Three lower bounds compared for a well between two plateaus

(a) A particle on the line has H = −d²/dx² + V with V = 12 tanh⁴x − 9 tanh x (ħ²/2m = 1). E₀ is its lowest energy. Bound E₀ by a solvable potential, by a factorization and by Temple's inequality.
(b) As in (a), with V = 60 tanh⁴x − 9 tanh x.

Bounds are rounded outwards (lower ones down, upper ones up), and energy variances are rounded up. Gaps, percentages and ratios of misses come from the rounded numbers as printed.

(a) Put t = tanh x ∈ (−1, 1), so that t′ = 1 − t² and V = 12t⁴ − 9t, which tends to 21 on the left and 3 on the right.

The Rosen–Morse potential V₀ = 12t² − 9t has levels eₙ = 12 − (3 − n)² − (81/4)/(3 − n)² while 3 − n > 3√2/2, and a continuum from 3. Since
  V − V₀ + 3 = 12t⁴ − 12t² + 3 = 12(t² − 1/2)² ≥ 0
min–max gives E₀ ≥ 3/4 − 3 = −9/4.

For real W(x), integrating ‖ψ′ + Wψ‖² by parts gives H = A†A + U, with A = d/dx + W and U = V + W′ − W². As A†A ≥ 0, E₀ ≥ inf U, and a number lies under U if the difference can be written with no negative term. With W = kt² + bt + a, U = (12 − k²)t⁴ − (2bk + 2k)t³ − (2ak + b² + b)t² + (−2ab + 2k − 9)t + b − a², and inf U is largest near a = −1.57, b = 1.17 and k = 2.39. For W = 5t²/2 + t − 3/2,
  W′ = −5t³ − t² + 5t + 1 and W² = 25t⁴/4 + 5t³ − 13t²/2 − 3t + 9/4
  U = 23t⁴/4 − 10t³ + 11t²/2 − t − 5/4
  U + 21/16 = 23t⁴/4 − 10t³ + 11t²/2 − t + 1/16 = (23/4)(t² − 20t/23 + 1/10)² + t²/460 + 1/200 ≥ 0
so E₀ ≥ −21/16 > −1.313.

Let E₁ be the bottom of the rest of the spectrum. The Rosen–Morse potential V₀ = 130t²/9 − 80t/9 has levels eₙ = 130/9 − (10/3 − n)² − (1600/81)/(10/3 − n)² while 10/3 − n > 2√10/3, and a continuum from 50/9. Since
  V − V₀ + 9/2 = 12t⁴ − 130t²/9 − t/9 + 9/2 = 12(t² − 3/5)² + (1 − t)(2t/45 + 7/45) + 11/450 ≥ 0
min–max gives E₁ ≥ 2369/441 − 9/2 = 769/882 > 3/4. If E₁ ≥ ρ, then (H − E₀)(H − ρ) ≥ 0, so a state of mean energy η < ρ and variance σ² gives Temple's bounds η − σ²/(ρ − η) ≤ E₀ ≤ η.

For ψ = φ = e^(5x/2) sech⁴x, (H + 9/4)ψ = (12t⁴ − 20t² + 11t)φ. Averaging over the normalized φ², (n + 8)⟨tⁿ⁺¹⟩ = n⟨tⁿ⁻¹⟩ + 5⟨tⁿ⟩, so ⟨t⟩ = 5/8, ⟨t²⟩ = 11/24, ⟨t³⟩ = 17/48, ⟨t⁴⟩ = 151/528, ⟨t⁵⟩ = 167/704, ⟨t⁶⟩ = 425/2112 and ⟨t⁸⟩ = 641/4224. Then
  (ψ, (H + 9/4)ψ) = ⟨12t⁴ − 20t² + 11t⟩ = 151/44 − 55/6 + 55/8 = 301/264
  ‖(H + 9/4)ψ‖² = ⟨144t⁸ − 480t⁶ + 264t⁵ + 400t⁴ − 440t³ + 121t²⟩ = 1923/88 − 2125/22 + 501/8 + 3775/33 − 935/6 + 1331/24 = 503/264
so η = −9/4 + 301/264 = −293/264 and σ² = 503/264 − (301/264)² < 0.606. Thus E₀ ≥ −293/264 − 0.606/(3/4 + 293/264) > −1.436.

So −1.313 ≤ E₀ ≤ −1.109, a gap of 7.6% of the zero-point energy (2.67). Numerically (uncertified) E₀ ≈ −1.1903. On the same scale the lower bounds −2.250, −1.313 and −1.436 miss it by 40%, 4.6% and 9.2%, and the upper by 3.0%. Here the factorization comes 0.2457/0.1227 ≈ 2.0 times closer than Temple's inequality.

(b) Put t = tanh x ∈ (−1, 1), so that t′ = 1 − t² and V = 60t⁴ − 9t, which tends to 69 on the left and 51 on the right.

The Rosen–Morse potential V₀ = 20t² − 8t has levels eₙ = 20 − (4 − n)² − 16/(4 − n)² while 4 − n > 2, and a continuum from 12. Since
  V − V₀ + 17/8 = 60t⁴ − 20t² − t + 17/8 = (t − 5/12)²[60(t + 5/12)² + 13/42] + (11/21)(t − 17/24)² ≥ 0
min–max gives E₀ ≥ 3 − 17/8 = 7/8.

With W = kt³ + bt + a, U = −k²t⁶ + (−2bk − 3k + 60)t⁴ − 2akt³ + (−b² − b + 3k)t² − (2ab + 9)t + b − a², and inf U is largest near a = −1.02, b = 3.72 and k = 3.44. For W = 10t³/3 + 11t/3 − 1,
  W′ = −10t⁴ + 19t²/3 + 11/3 and W² = 100t⁶/9 + 220t⁴/9 − 20t³/3 + 121t²/9 − 22t/3 + 1
  U = −100t⁶/9 + 230t⁴/9 + 20t³/3 − 64t²/9 − 5t/3 + 8/3
  U − 7/4 = (t − 7/20)²[(t + 3/5)²[(t + 1)(50/3 − 100t/9) + 5/36] + 2(t + 29/240)² + 989/28800] + (21473/128000 − 2589t/16000) ≥ 0
so E₀ ≥ 7/4 = 1.75.

The Rosen–Morse potential V₀ = 143t²/4 − 33t/4 has levels eₙ = 143/4 − (11/2 − n)² − (1089/64)/(11/2 − n)² while 11/2 − n > √66/4, and a continuum from 55/2. Since
  V − V₀ + 6 = 60t⁴ − 143t²/4 − 3t/4 + 6 = 60(t² − 3/10)² + (1/4)(t − 3/2)² + 3/80 ≥ 0
min–max gives E₁ ≥ 2111/144 − 6 = 1247/144 > 17/2.

For ψ = φ = e^x·(sech x)^(11/2), (H − 9/2)ψ = (60t⁴ − 143t²/4 + 2t)φ. Averaging over the normalized φ², (n + 11)⟨tⁿ⁺¹⟩ = n⟨tⁿ⁻¹⟩ + 2⟨tⁿ⟩, so ⟨t⟩ = 2/11, ⟨t²⟩ = 5/44, ⟨t³⟩ = 1/22, ⟨t⁴⟩ = 19/616, ⟨t⁵⟩ = 5/308, ⟨t⁶⟩ = 115/9856 and ⟨t⁸⟩ = 15/2816. Then
  (ψ, (H − 9/2)ψ) = ⟨60t⁴ − 143t²/4 + 2t⟩ = 285/154 − 65/16 + 4/11 = −207/112
  ‖(H − 9/2)ψ‖² = ⟨3600t⁸ − 4290t⁶ + 240t⁵ + 20449t⁴/16 − 143t³ + 4t²⟩ = 3375/176 − 22425/448 + 300/77 + 35321/896 − 13/2 + 5/11 = 5727/896
so η = 9/2 − 207/112 = 297/112 and σ² = 5727/896 − (207/112)² < 2.98. Thus E₀ ≥ 297/112 − 2.98/(17/2 − 297/112) > 2.14.

So 2.14 ≤ E₀ ≤ 2.66, a gap of 11% of the zero-point energy (4.81). Numerically (uncertified) E₀ ≈ 2.547. On the same scale the lower bounds 0.87, 1.75 and 2.14 miss it by 35%, 17% and 8.5%, and the upper by 2.3%. Here Temple's inequality comes 0.797/0.407 ≈ 2.0 times closer than the factorization.